Two qubits with Heisenberg exchange, and one mode with transverse coupling

With Pauli matrices X, Y, Z and an untruncated oscillator a, in units of a's quantum,
H = Z₁ + Z₂ − 0.25(X₁X₂ + Y₁Y₂ + Z₁Z₂) + a†a + 0.8X₁(a + a†).
Bound the ground energy E from below, by sums of squares and by constraints on the ground state's moments.

Bounds are rounded outwards (lower ones down, upper ones up). Gaps and percentages come from the printed numbers, unless stated otherwise.

H is real and commutes with Z₁Z₂(−1)^(a†a). A Ritz state with up to 8 quanta gives E ≤ −2.46746657, which is S ≈ 0.217 below the uncoupled level at −2.250. Dropping the square A†A with A = 0.8X₁ + a leaves −0.64 + Z₁ + Z₂ − 0.25(X₁X₂ + Y₁Y₂ + Z₁Z₂), so E ≥ −2.8900, a gap of 1.9 S.

Any other squares A†A may be dropped too, if what remains acts on the qubits alone. Letting A combine a, a† and qubit operators of the same symmetry gives −2.4934, closing 94% of that gap. Further terms in A, the best pair first, with the runners-up in brackets:
Z₁Z₂a and Z₁Z₂a†: −2.4707, 99% closed (in their place, the pair with Z₁a would reach about −2.4708 and that with Y₁Y₂a −2.4881).

Pruned and rounded, such a certificate is H = R + Σ Qᵢⱼvᵢ†vⱼ, with Q positive semidefinite and given by its lower triangle:
v = (X₁, X₂, iY₁Z₂, iZ₁Y₂, a, a†, Z₁Z₂a, Z₁Z₂a†),
Q = [0.694; −0.058, 0.01; 0.652, −0.067, 0.694; −0.067, 0.007, −0.058, 0.01; 0.272, 0.016, 0.128, −0.016, 0.466; 0.128, −0.016, 0.128, −0.016, 0, 0.034; 0.128, −0.016, 0.272, 0.016, −0.034, 0, 0.466; 0.128, −0.016, 0.128, −0.016, 0, 0.034, 0, 0.034].
Expanding reproduces H's terms with oscillators, here up to adjoints:
X₁a: 0.272 + 0.128 + 0.272 + 0.128 = 0.8
a†a: 0.466 + 0.034 + 0.466 + 0.034 = 1
X₂a: 0.016 − 0.016 + 0.016 − 0.016 = 0
iY₁Z₂a: −0.128 + 0.128 − 0.128 + 0.128 = 0
iZ₁Y₂a: 0.016 − 0.016 + 0.016 − 0.016 = 0
Z₁Z₂a†a: −2·0.034 + 2·0.034 = 0
What remains is R = −1.476 + Z₁ + Z₂ − 0.018(X₁X₂ − Y₁Y₂) + Z₁Z₂, whose lowest eigenvalue gives E ≥ −2.477. This short version closes 98% of the first gap.

Allowing every A that is linear in the oscillator is the same as minimizing ⟨H⟩ over moments of degree 2 with all ⟨A†A⟩ ≥ 0, and gives −2.4704. An eigenstate also has ⟨[H, O]⟩ = 0, which that optimum violates. Of the most violated cases, these four gain most, with shares from unrounded bounds:
[H, iX₁Y₂a†a] = 0.8i(Y₂a − Y₂a†) − 0.5(Z₁a†a − Z₂a†a) + 2(X₁X₂a†a − Y₁Y₂a†a) has the mean −0.028. Imposed alone, it closes 34% of what is left.
[H, X₁X₂a²] = −1.6X₂a − 2X₁X₂a² + 2i(X₁Y₂a² + Y₁X₂a²) has the mean 0.060. Imposed alone, it closes 31% of what is left.
[H, iX₁Y₂a²] = −1.6iY₂a − 0.5(Z₁a² − Z₂a²) + 2(X₁X₂a² − Y₁Y₂a²) − 2iX₁Y₂a² has the mean −0.042. Imposed alone, it closes 19% of what is left.
[H, X₁Z₂a] = −0.8Z₂ − 0.5i(Y₁a − Y₂a) − X₁Z₂a + 2iY₁Z₂a has the mean −0.020. Imposed alone, it closes 6.5% of what is left.
A ground state has ⟨O†[H, O]⟩ ≥ 0 as well, since O cannot lower its energy. One case limits the fourth moment:
O = a²: ⟨1.6X₁a†²a + 2a†²a²⟩ ≤ 0.

In the table O runs over the products whose commutator fits the degree, and ⟨Oᵢ†[H, Oⱼ]⟩ is a positive matrix.
constraints | moments | lower bound | gap/S | time
degree 2: squares | 27 | −2.4704 | 0.014 | 10 ms
and [H, O] | 27 | −2.46792 | 0.0021 | 20 ms
and O†[H, O] | 27 | −2.46746661* | 1.8e-7 | 60 ms
degree 4: squares alone | 65 | −2.4704 | 0.014 | 50 ms
and O†[H, O] for O = a² | 65 | −2.467502 | 1.6e-4 | 40 ms
and [H, O] | 65 | −2.4674731 | 3.0e-5 | 40 ms
and O†[H, O] | 65 | −2.46746660* | 1.4e-7 | 90 ms
*Proved, but the solver was too inaccurate to tell whether these constraints give more.
Squares of degree 4 alone gain nothing, as their quartic terms cannot cancel. The solver's residuals are bounded with the ground state's ‖aᵏψ‖ ≤ 0.8ᵏ, which follows from taking those powers for O. Maximizing ⟨H⟩ under the last row's constraints gives E ≤ −2.4674665 with no trial state.

With ⟨H⟩ held below the Ritz bound, the sixth row encloses these moments of the equal mixture of ground states:
moment | first row's optimum (uncertified) | proved
⟨Z₁⟩ | −0.857 | [−0.8623, −0.8621]
⟨Z₂⟩ | −0.997 | [−0.9967, −0.9966]
⟨X₁X₂⟩ | 0.038 | [0.0374, 0.0376]
⟨Y₁Y₂⟩ | 0.003 | [0.0038, 0.0039]
⟨Z₁Z₂⟩ | 0.854 | [0.8593, 0.8594]
⟨X₁a⟩ | −0.333 | [−0.3192, −0.3190]
⟨a²⟩ | 0.266 | [0.2552, 0.2553]
⟨a†a⟩ | 0.139 | [0.1270, 0.1272]